Contact forces on a line: energy bounds for AAB, ABB and AABB with masses 6 : 1

Particles on a continuous line, at zero total momentum, have H = Σpᵢ²/2mᵢ − Σgᵢⱼ δ(xᵢ − xⱼ), with ħ = 1, masses m_A = 6 and m_B = 1, and couplings g_AA = 1, g_AB = 3 and g_BB = 2. Like particles are bosons. Bound the bottom E of the spectrum of AAB, ABB and AABB, and test its stability.

Bounds given as decimals are rounded outwards (lower ones down, upper ones up), and decimal values of ε down. Percentages come from the printed numbers.

Pairs. If the kinetic energy is shared out as Σaᵢⱼpᵢⱼ², with pᵢⱼ conjugate to xᵢ − xⱼ, each attractive pair contributes at least −g²/4a. With μ the reduced mass, the naive a = 1/[2μ(N − 1)], for N particles, drops the pairs' overall motion, and Hall and Post's a = (mᵢ + mⱼ)/(2μΣm) does not. Their optimized version also mixes spectators' momenta into each pᵢⱼ (particles are numbered alphabetically). Percentages are gaps to the best upper bound, relative to its size.
For AAB, the attractive pairs AA and AB get a = (1/12, 7/24) and E ≥ −3 + 2 × (−54/7) = −129/7 (44%), or a = (2/13, 49/156) and E ≥ −13/8 + 2 × (−351/49) ≥ −15.96 (25%). With p₁₂ = (p₁ − p₂)/2 and p₁₃ = (p₁ − p₃)/2 + (1/5)p₂, the shares can be a = (0.09919, 0.3748), rounded down, and E ≥ −14.53 (14%).
For ABB, the attractive pairs AB and BB get a = (7/24, 1/2) and E ≥ 2 × (−54/7) − 2 = −122/7 (57%), or a = (49/96, 1/4) and E ≥ 2 × (−216/49) − 4 = −628/49 (16%). With p₁₂ = (p₁ − p₂)/2 + (3/10)p₃ and p₂₃ = (p₂ − p₃)/2, the shares can be a = (0.4629, 0.4074), rounded down, and E ≥ −12.18 (10%).
For AABB, the attractive pairs AA, AB and BB get a = (1/18, 7/36, 1/3) and E ≥ −9/2 + 4 × (−81/7) − 3 = −753/14 (78%), or a = (1/7, 7/24, 1/7) and E ≥ −7/4 + 4 × (−54/7) − 7 = −1109/28 (31%). With p₁₂ = (p₁ − p₂)/2, p₁₃ = (p₁ − p₃)/2 + (3/13)p₂ + (7/26)p₄ and p₃₄ = (p₃ − p₄)/2, the shares can be a = (0.07520, 0.3154, 0.2533), rounded down, and E ≥ −35.81 (19%).

Orderings. Cut space into the orderings of the particles, and split each contact's g into shares y and y′ for the two orderings that meet there. In one ordering, give the particles numbers u that step up by y from left to right. Completing the squares |∂ᵢΨ + 2mᵢuᵢΨ|², with Σmu shifted to 0, absorbs those shares and leaves the energy ε = −2[Σmu² − (Σmu)²/Σm], so E ≥ min ε. One choice is y = g/2. Another is Barta's, 2mᵢuᵢ = −∂ᵢ ln ψ for ψ = exp(−Σκᵢⱼ|xᵢ − xⱼ|) with κ = μg, and then ε is ψ's local energy. Mirror images are counted together.
For AAB, κ = 3 (AA) and 18/7 (AB).
ordering | ε for y = g/2 | 2mu from ψ | its ε
AAB | −93/13 | −39/7, 3/7, 36/7 | −1551/98
ABA | −54 | −39/7, 0, 39/7 | −507/98
Halving is limited by ABA, where u = (0, 3/2, 3) and E ≥ −2[225/4 − (39/2)²/13] = −54 (322%). Barta's choice is limited by AAB, and gives E ≥ −1551/98 (24%).
For ABB, κ = 18/7 (AB) and 1 (BB).
ordering | ε for y = g/2 | 2mu from ψ | its ε
ABB | −13 | −36/7, 11/7, 25/7 | −481/49
BAB | −9 | −25/7, 0, 25/7 | −625/49
Halving is limited by ABB, where u = (0, 3/2, 5/2) and E ≥ −2[17/2 − 4²/8] = −13 (17%). Barta's choice is limited by BAB, and gives E ≥ −625/49 (15%).
For AABB, κ = 3 (AA), 18/7 (AB) and 1 (BB).
ordering | ε for y = g/2 | 2mu from ψ | its ε
AABB | −139/7 | −57/7, −15/7, 29/7, 43/7 | −467/14
ABAB | −495/7 | −57/7, −1, 3, 43/7 | −359/14
ABBA | −97 | −57/7, −1, 1, 57/7 | −1181/98
BAAB | −55/4 | −43/7, −3, 3, 43/7 | −3845/98
Halving is limited by ABBA, where u = (0, 3/2, 5/2, 4) and E ≥ −2[209/2 − 28²/14] = −97 (222%). Barta's choice is limited by BAAB, and gives E ≥ −3845/98 (30%).

Best shares. Maximizing min ε, with y + y′ ≥ g at each contact, is a convex problem, whose solution is rounded here. The last column compares its multipliers with the orderings' probabilities in the best one-term trial state, each rounded so that they add up to 1. For AAB:
ordering | y | ε | probability
AAB | 0.5, 2.26 | −13.14 | 0.793 / 0.731
ABA | 0.74, 0.74 | −13.15 | 0.207 / 0.269
So E ≥ −13.15, and with six decimals in y, E ≥ −13.14 (2.7%, 0.05 s).
For ABB:
ordering | y | ε | probability
ABB | 1.334, 1 | −11.10 | 0.548 / 0.569
BAB | 1.666, 1.666 | −11.11 | 0.452 / 0.431
So E ≥ −11.11, and with six decimals in y, E ≥ −11.096 (0.24%, 0.01 s).
For AABB:
ordering | y | ε | probability
AABB | 0.5, 2.11, 1 | −30.55 | 0.350 / 0.321
ABAB | 0.55, 0.89, 2.39 | −30.61 | 0.289 / 0.318
ABBA | 0.61, 1, 0.61 | −30.58 | 0.063 / 0.096
BAAB | 2.45, 0.5, 2.45 | −30.66 | 0.298 / 0.265
So E ≥ −30.66, and with six decimals in y, E ≥ −30.60 (1.5%, 0.02 s).

Upper bounds. The state exp(−Σ c × gap between neighbours) is continuous if each rate c depends only on the two groups that the gap separates, and an ordering then has weight Π1/c, as does its mirror image.
For AAB, ψ has c = 39/7 (A|AB) and 36/7 (B|AA), and the weighted mean of its ε gives E ≤ −12.46. Rates (6.4, 4.7) give −12.72, and a sum of six such terms gives −12.80 (0.1 s).
For ABB, ψ has c = 36/7 (A|BB) and 25/7 (B|AB), and the weighted mean of its ε gives E ≤ −475/43. Rates (5.3, 3.5) give −11.062, and a sum of six such terms gives −11.069 (0.2 s).
For AABB, ψ has c = 57/7 (A|ABB), 43/7 (B|AAB), 72/7 (AA|BB) and 64/7 (AB|AB), and the weighted mean of its ε gives E ≤ −29.30. Rates (9.5, 5.7, 9.9, 10) give −29.92, and a sum of six such terms gives −30.14 (1.8 s).

Result. The same method bounds the fragments, whose energies are the break-up thresholds. For AAB, −13.14 ≤ E ≤ −12.80. The thresholds obey E(AB) ≥ −27/7 and E(AA) ≥ −3/2, so AAB is stable by at least 8.9. For ABB, −11.096 ≤ E ≤ −11.069. The thresholds obey E(AB) ≥ −27/7 and E(BB) ≥ −1, so ABB is stable by at least 7.2. For AABB, −30.60 ≤ E ≤ −30.14. The thresholds obey E(AAB) ≥ −13.14, E(ABB) ≥ −11.10, E(AB) + E(AB) ≥ −7.72 and E(BB) + E(AA) ≥ −2.50, so AABB is stable by at least 17.